Exactly solvable pieces for the spin-1/2 Heisenberg model on a modulated checkerboard lattice, J = (1/2, 1, 1/3, 1)

Spins 1/2 sit on an infinite checkerboard lattice with a periodic pattern of couplings. Its 2D cell has two sites (A, B), and B(−1,−1) is B shifted by (−1,−1) cells. Each cell's six bonds form four symmetry classes:
class 1, J₁ = 1/2: A–B, A–B(−1,−1) (making chains)
class 2, J₂ = 1: B–B(1,0) (making chains)
class 3, J₃ = 1/3: A–A(0,1) (making chains)
class 4, J₄ = 1: A–B(−1,0), A–B(0,−1) (making chains)
H = Σ J Sᵢ·Sⱼ counts each bond once, with ħ = 1. Bound the ground-state energy per site, e.

Decimal bounds are rounded outwards (lower ones down, upper ones up). Gaps and percentages come from the printed numbers.

Let cₖ be the mean of ⟨S·S⟩ over class k. The classes have 1, 1/2, 1/2 and 1 bonds per site, so e = (1/2)c₁ + (1/2)c₂ + (1/6)c₃ + c₄. An operator inequality on a small piece, averaged over its symmetry copies, constrains c₁, c₂, c₃ and c₄ in any state. Minimizing e under such constraints gives a lower bound. A piece's sites are numbered as listed, and a sum of spins shares its letter with its quantum number.

Single bonds allow −3/4 ≤ c₁, c₂, c₃, c₄ ≤ 1/4, so e ≥ −13/8, with the optimum c = (−3/4, −3/4, −3/4, −3/4).

Stars.
(a) On the four-arm star {A, B, B(−1,0), B(0,−1), B(−1,−1)}, K = S₂+S₃+S₄+S₅ and T = S₁+K give S₁·K = (1/2)T(T+1) − (1/2)K(K+1) − 3/8, with minimum −3/2 at (K, T) = (2, 3/2) (next −1 at (1, 1/2), then 0 at (0, 1/2)). Its bonds 1–2, 1–5 (class 1) and 1–3, 1–4 (class 4) give 2c₁ + 2c₄ ≥ −3/2, which the last optimum's −3 violates.
(b) The four-arm star {B, A(1,0), A(0,1), B(1,0), B(−1,0)} has the levels of (a). Its bonds 1–4, 1–5 (class 2) and 1–2, 1–3 (class 4) give 2c₂ + 2c₄ ≥ −3/2, which the last optimum's −3 violates.
(c) On the six-arm star {A, B, A(0,1), A(0,−1), B(−1,0), B(0,−1), B(−1,−1)}, K = S₂+…+S₇ and T = S₁+K give S₁·K = (1/2)T(T+1) − (1/2)K(K+1) − 3/8, with minimum −2 at (K, T) = (3, 5/2) (next −3/2 at (2, 3/2), then −1 at (1, 1/2)). Its bonds 1–2, 1–7 (class 1), 1–3, 1–4 (class 3) and 1–5, 1–6 (class 4) give 2c₁ + 2c₃ + 2c₄ ≥ −2, which the last optimum's −9/2 violates.
By (a), (b) and (c), e = (1/6)(2c₁ + 2c₄) + (1/4)(2c₂ + 2c₄) + (1/12)(2c₁ + 2c₃ + 2c₄) ≥ −1/4 − 3/8 − 1/6 = −19/24, now at c = (−1/4, −1/4, −1/4, −1/2).

Simplices.
(d) On the triangle {A, B, B(−1,0)}, T = S₁+S₂+S₃ gives S₁·S₂ + S₁·S₃ + S₂·S₃ = (1/2)T(T+1) − 9/8, with minimum −3/4 at T = 1/2 (next 3/4 at 3/2). Its bonds 1–2 (class 1), 2–3 (class 2) and 1–3 (class 4) give c₁ + c₂ + c₄ ≥ −3/4, which the last optimum's −1 violates.
The new optimum also rests on pieces of an earlier kind.
(e) On the two-arm star {A, B(−1,0), B(0,−1)}, K = S₂+S₃ and T = S₁+K give S₁·K = (1/2)T(T+1) − (1/2)K(K+1) − 3/8, with minimum −1 at (K, T) = (1, 1/2) (next 0 at (0, 1/2), then 1/2 at (1, 3/2)). Its two bonds of class 4 give 2c₄ ≥ −1, which the last optimum's −1 just meets.
(f) The four-arm star {A, A(0,1), A(0,−1), B(−1,0), B(0,−1)} has the levels of (a). Its bonds 1–2, 1–3 (class 3) and 1–4, 1–5 (class 4) give 2c₃ + 2c₄ ≥ −3/2, which the last optimum's −3/2 just meets.
By (e), (f) and (d), e = (1/6)(2c₄) + (1/12)(2c₃ + 2c₄) + (1/2)(c₁ + c₂ + c₄) ≥ −1/6 − 1/8 − 3/8 = −2/3, now at c = (0, −1/4, −1/4, −1/2).

Complete multipartite pieces gain nothing, as c = (0, −1/4, −1/4, −1/2) still satisfies all 3 inequalities kept for these pieces, which aren't listed here.

Pieces with weighted inner bonds.
(g) On the bow tie {B, A(1,0), B(1,0), A(0,1), B(−1,0)}, K = S₂+S₃, L = S₄+S₅, M = K+L and T = S₁+M give 2S₁·M + S₄·S₅ + S₂·S₃ = T(T+1) − M(M+1) + (1/2)L(L+1) + (1/2)K(K+1) − 9/4, with minimum −5/2 at (K, L, M, T) = (0, 1, 1, 1/2) and (1, 1, 2, 3/2) (next −3/2 at (0, 0, 0, 1/2) and (1, 1, 1, 1/2)), up to swapping like groups of sites. Its bonds 2–3, 4–5 (class 1), 1–3, 1–5 (class 2) and 1–2, 1–4 (class 4), counted with their weights, give 2c₁ + 4c₂ + 4c₄ ≥ −5/2, which the last optimum's −3 violates.
(h) On the 5-site piece {A, B(0,−1), B, A(0,1), B(−1,0)}, K = S₃+S₄+S₅, L = S₂+K and T = S₁+L give 3S₁·L + S₃·S₄ + S₃·S₅ + S₄·S₅ = (3/2)T(T+1) − (3/2)L(L+1) + (1/2)K(K+1) − 9/4, with minimum −15/4 at (K, L, T) = (1/2, 1, 1/2) and (3/2, 2, 3/2) (next −9/4 at (3/2, 1, 1/2)). Its bonds 1–3, 4–5 (class 1), 3–5 (class 2), 1–4 (class 3) and 1–2, 1–5, 3–4 (class 4), counted with their weights, give 4c₁ + c₂ + 3c₃ + 7c₄ ≥ −15/4, which the last optimum's −9/2 violates.
(i) The 5-site piece {B, A(1,0), A, A(0,1), B(−1,0)} has the levels of (h). Its bonds 1–3, 4–5 (class 1), 1–5 (class 2), 3–4 (class 3) and 1–2, 1–4, 3–5 (class 4), counted with their weights, give 4c₁ + 3c₂ + c₃ + 7c₄ ≥ −15/4, which the last optimum's −9/2 violates.
By (e), (g), (h) and (i), e = (1/24)(2c₄) + (1/12)(2c₁ + 4c₂ + 4c₄) + (1/24)(4c₁ + c₂ + 3c₃ + 7c₄) + (1/24)(4c₁ + 3c₂ + c₃ + 7c₄) ≥ −1/24 − 5/24 − 5/32 − 5/32 = −9/16, now at c = (1/8, −3/16, −3/16, −1/2).

Trial states give upper bounds.
Put the whole cell up, reversing with each step along the first or second axis. Then 0 of 2, 1 of 1, 1 of 1 and 2 of 2 bonds are antiparallel, so c = (1/4, −1/4, −1/4, −1/4) and e ≤ −7/24 < −0.2916.
On each antiparallel bond of class 2 or 4, with i up and j down, now apply exp(−2iθ SˣᵢSʸⱼ), and write s = sin θ, u = cos θ. These gates commute, and a partner of spin S shortens a site's mean spin by u^(2S). Summing 2S over a site's partners gives m = 2 (A) and 4 (B). With g = uᵐ⁻¹, a gated bond's ⟨S·S⟩ is multiplied by gᵢgⱼ + s(gᵢ + gⱼ), and any other's by u^(2S) for each partner that its ends don't share:
  c₁ = (1/4)u⁴
  c₂ = −(1/4)u⁶ − (1/2)su³
  c₃ = −(1/4)u⁴
  c₄ = −(1/4)u⁴ − (1/4)su − (1/4)su³
At s = 0.36, c ≈ (0.18940, −0.31102, −0.18940, −0.34645) and e ≤ −0.4388.
Or isolate the bond {A, B(−1,0)}, repeated in every cell. Rotation-averaged ground states make all other bonds vanish. So e ≤ (−3/4)/2 = −3/8 = −0.375.

Each row keeps the pieces above it, except in the last column. Gaps run from the exact fractions above to the −0.4388 of the gated state, relative to its magnitude.
pieces added | inequalities kept for these pieces (the strongest for each left side) | e ≥ | gap | e ≥ from these and single bonds
single bonds | 8 | −1.6250 | 270% | −1.6250
stars | 27 | −0.7917 | 80% | −0.7917
simplices | 3 | −0.6667 | 52% | −0.7917
complete multipartite pieces | 3 | −0.6667 | 52% | −1.2084
pieces with weighted inner bonds | 117 | −0.5625 | 28% | −0.5625
The last column also rests on:
  c₁ + c₃ + c₄ ≥ −3/4, from equal weights on the triangle {A, B, A(0,1)}
  c₂ + c₃ + 2c₄ ≥ −2, from equal weights on the square {A, B, A(0,1), B(−1,0)} (opposite corners first)
  2c₁ + 2c₄ ≥ −2, from equal weights on the square {A, A(1,0), B, B(0,−1)} (opposite corners first)
  c₁ + 2c₂ + 4c₄ ≥ −9/4, from weights 2 (1–2, 1–3, 1–4) and 1 (3–4) on the tailed triangle {B, A(0,1), A(1,0), B(1,0)}
  for simplices, e = (1/6)(−c₁) + (1/3)c₄ + (1/2)(c₁ + c₂ + c₄) + (1/6)(c₁ + c₃ + c₄) ≥ −1/24 − 1/4 − 3/8 − 1/8 = −19/24
  for complete multipartite pieces, e = (1/3)c₂ + (1/6)c₄ + (1/6)(c₂ + c₃ + 2c₄) + (1/4)(2c₁ + 2c₄) ≥ −1/4 − 1/8 − 1/3 − 1/2 = −29/24
  for pieces with weighted inner bonds, e = (1/24)(c₁ + 2c₂ + 4c₄) + (1/16)(2c₁ + 4c₂ + 4c₄) + (1/24)(4c₁ + c₂ + 3c₃ + 7c₄) + (1/24)(4c₁ + 3c₂ + c₃ + 7c₄) ≥ −3/32 − 5/32 − 5/32 − 5/32 = −9/16
Of the inequalities kept in all rows together, 137 aren't printed above, as no bound in the table needs them.

So −0.5625 ≤ e ≤ −0.4388. The gated state leaves slack 0.3071 in (e), 0.2489 in (g), 1.2032 in (h) and 0.9600 in (i). Multiplied by 1/24, 1/12, 1/24 and 1/24, that is 10%, 17%, 41% and 32% of the gap of 0.1237. With e ≤ −0.4388, single bonds and the lettered inequalities force c₁ ≥ −0.684; c₂ ≥ −0.623; −0.500 ≤ c₄ ≤ 0.123.

Varying J₁ alone also uses:
  2c₁ ≥ −1, from equal weights on the two-arm star {A, B, B(−1,−1)}
  4c₁ + 2c₂ + 4c₄ ≥ −5/2, from weights 2 (1–2, 1–3, 1–4, 1–5) and 1 (2–3, 4–5) on the bow tie {A, B, B(−1,0), B(0,−1), B(−1,−1)}
  2c₁ + 4c₃ + 4c₄ ≥ −5/2, from weights 2 (1–2, 1–3, 1–4, 1–5) and 1 (2–3, 4–5) on the bow tie {A, A(0,1), B(−1,0), A(0,−1), B(0,−1)}
  8c₁ + 2c₂ + 6c₃ + 8c₄ ≥ −9/2, from weights 3 (1–2, 1–3, 1–4, 1–5, 1–6, 1–7) and 1 (2–3, 2–4, 3–4, 5–6, 5–7, 6–7) on the 7-site piece {A, B, A(0,1), B(−1,0), A(0,−1), B(0,−1), B(−1,−1)}
  8c₁ + 6c₂ + 2c₃ + 8c₄ ≥ −9/2, from weights 3 (1–2, 1–3, 1–4, 1–5, 1–6, 1–7) and 1 (2–3, 2–4, 3–4, 5–6, 5–7, 6–7) on the 7-site piece {B, A, A(0,1), B(−1,0), A(1,0), B(1,0), A(1,1)}
The bound is then a broken line:
J₁ | optimal c | e ≥
0 to 1/3 | (1/4, −1/4, −1/4, −1/2) | −2/3 + (1/4)J₁
1/3 to 2/3 | (1/8, −3/16, −3/16, −1/2) | −5/8 + (1/8)J₁
2/3 to 1 | (−3/16, 1/8, 1/8, −1/2) | −5/12 − (3/16)J₁
1 to 2 | (−1/2, 1/8, 1/8, −3/16) | −5/48 − (1/2)J₁